The first gap of a non-separable two-dimensional optical lattice, without searching the zone

An atom in the infinite continuum has H = −(∂x² + 1.5∂y²) + V, of period 2π in each coordinate, with

V = −2 C₁ − 2 C₂ − 0.8 C₃ − 0.8 C₄
C₁ = cos x
C₂ = cos y
C₃ = cos 2x
C₄ = cos x cos 2y

All quantities are dimensionless, and Eₙ(k) is the nth Bloch level. Bound Δ = min E₂(k) − max E₁(k).

Bounds are rounded outwards (lower ones down, upper ones up). Percentages and bounds on Δ come from the printed numbers.

First compare with separable potentials. For factors in [−1, 1], a product falls short of 1 by at most the sum of their shortfalls, and is at most the mean of their squares. Both bounds are exact at the origin:

−1 + cos x + cos 2y ≤ C₄ ≤ 1/2 + (1/4) cos 2x + (1/4) cos 4y
V ≥ V₋ = −0.4 − 2 cos x − cos 2x − 2 cos y − 0.2 cos 4y
V ≤ V₊ = 0.8 − 2.8 cos x − 0.8 cos 2x − 2 cos y − 0.8 cos 2y

Their bands are sums of one-dimensional bands, whose edges are periodic or antiperiodic levels. Leaving out the constants:

axis | V₋: band 1 starts above | V₋: band 2 starts above | V₊: band 1 ends below
x | −1.475 | 0.885 | −2.039
y | −0.894 | 0.945 | −1.113

So E₁ ≤ 0.8 − 2.039 − 1.113 = −2.352 and, exciting along y, E₂ ≥ −0.4 − 1.475 + 0.945 = −0.93. That proves Δ ≥ 1.422.

Next put walls at x, y = ±π. Every Bloch state is allowed by free (Neumann) walls, and every state within hard (Dirichlet) walls obeys any Bloch condition. So at all k, E₂ is at least the second free level N₂, and E₁ at most the first hard level D₁. The box's states separate by parity. Term by term, V ≥ v = −(2×1 + 2×1 + 0.8×1 + 0.8×1) = −5.6.

The factor cosⁿ(x/2) vanishes on the walls, and has ⟨−∂x²⟩ = n²/(8n − 4) and ⟨cos hx⟩ = n!²/[(n − h)!(n + h)!]. The product with n = 5 and 3 has kinetic energy 25/36 + 27/40, and ⟨C₁⟩ = 5/6, ⟨C₂⟩ = 3/4, ⟨C₃⟩ = 10/21 and ⟨C₄⟩ = 1/4. So D₁ ≤ −2.378, which with the bound from V₋ gives Δ ≥ 1.448.

N₂ is the least of the second all-even free level and the other parities' lowest ones.

In large bases of sines and cosines, Ritz's method and a Schur complement, with V ≥ −5.6 on the omitted functions, give:

walls | first function | its energy | lowest level | second level
free | 1 | 0 | [−2.462, −2.461] | [0.631, 0.632]
free | sin(y/2) | 1.375 | [−0.26460, −0.26459] | –
free | sin(x/2) | 1.25 | [−0.102, −0.101] | –
free | sin(x/2) sin(y/2) | 2.625 | [1.785, 1.786] | –
hard | cos(x/2) cos(y/2) | −1.375 | [−2.44293, −2.44292] | –

So N₂ ≥ −0.26460, from the sin(y/2) level, D₁ ≤ −2.44292, and Δ ≥ 2.17832. Conversely, E₂ ≤ −0.26459 at k = (0, 1/2) and E₁ ≥ −2.44293 at (1/2, 1/2), so Δ ≤ 2.17834. Reflected in the walls, a box's states are Bloch states, and here the walls lose nothing within the precision. Smaller bases, with at least one function for each level, fall short of that upper bound on Δ as follows.

kinetic energy up to | free functions | N₂ ≥ | D₁ ≤ | Δ ≥ | relative shortfall | time
1 | 5 | −4.60 | −1.37 | −3.23 | 248% | 9 ms
2.5 | 10 | −3.06 | −1.37 | −1.69 | 178% | 17 ms
5 | 17 | −0.64 | −2.21 | 1.57 | 28% | 8 ms
10 | 33 | −0.293 | −2.423 | 2.130 | 2.2% | 9 ms
20 | 60 | −0.26469 | −2.44209 | 2.17740 | 0.043% | 10 ms
40 | 117 | −0.26460 | −2.44292 | 2.17832 | 0.00092% | 13 ms

Moving one pair of walls to 0 and 2π gives N₂ ≥ −2.46 and D₁ ≤ −0.078 for x; N₂ ≥ −2.445 and D₁ ≤ −0.26 for y. Each of these fails to separate the bands.